Frustrating spins 1 on a wheel of 8 with spokes to alternate sites

All 9 sites have spin s = 1. H = Σ J Sᵢ·Sⱼ over 12 bonds:
J = 1 on 1–2, 1–8, 2–3, 3–4, 4–5, 5–6, 6–7, 7–8
J = −1 on 5–9, 7–9
J = x on 1–9, 3–9
As x rises from 0, bound the first point x* at which the ground state's total spin changes.

Bounds are rounded outwards (lower ones down, upper ones up), and the intercepts and slopes of the states' lines are rounded up.

Write H = A + xB. For x ≤ 0, Lieb–Mattis applies to the sublattices {1,3,5,7,9} and {2,4,6,8}, of spins 5×1 = 5 and 4×1 = 4, so S = 1. Let E be the lowest energy with S = 1, and F that of the other 9 sectors. Certified diagonalization (0.6 s) gives, at x = 0:
S | multiplets | energy ≥ | slope ⟨B⟩ ≤
0 | 232 | −11.588 | −0.750
1 | 603 | −12.870 | 1.572
2 | 750 | −12.134 | 1.384
3 | 672 | −10.959 | 1.254
4 | 468 | −9.279 | 1.304
The 5 sectors left out have energy ≥ −7.125.

Split B into solvable pieces, with S(…) summing spins:
  S₉·S(1,3) ≥ −1×(2 + 1) = −3
So B ≥ −3. By Weyl, F ≥ −12.134 − 3x while E's state at x = 0 gives E ≤ −12.869 + 1.572x, so x* ≥ 0.735/4.572 ≥ 0.160.

E and F are concave, so they lie above their chords and below their states' lines ⟨A⟩ + x⟨B⟩. The spin holds while one of E's lines is under F's chords, and has changed once one of F's lines is under E's chords.
x = 2: E ≥ −15.659 with line −10.066 − 2.795x, and F ≥ −14.976 (S = 2) with line −9.565 − 2.704x.
  −12.869 + 1.572x minus F's chord is −0.735 at 0 and 5.251 at 2, so x* ≥ 2×0.735/5.986 ≥ 0.24.
x = 1: E ≥ −13.077 with line −10.912 − 2.163x, and F ≥ −12.764 (S = 0) with line −11.158 − 1.605x.
  −12.869 + 1.572x minus F's chord is −0.735 at 0 and 1.467 at 1, so x* ≥ 1×0.735/2.202 ≥ 0.33.
x = 0.5: E ≥ −12.361 with line −12.292 − 0.136x, and F ≥ −12.076 (S = 0) with line −11.489 − 1.172x.
  [0, 0.5] is safe: at worst, where two of E's lines meet at 0.577/1.708, −12.337 < −12.095.
  [0.5, 1] is safe: at worst, where two of E's lines meet at 1.38/2.027, −12.384 < −12.325.
  [1, 2] is safe: at worst, where two of E's lines meet at 0.846/0.632, −13.807 < −13.513.

So S = 1 for every x up to 2, and x* is larger, if it exists. Classical spins start to cant near 0.333. Further diagonalization finds a ground state with S = 1 at x = 3, 5 and 10.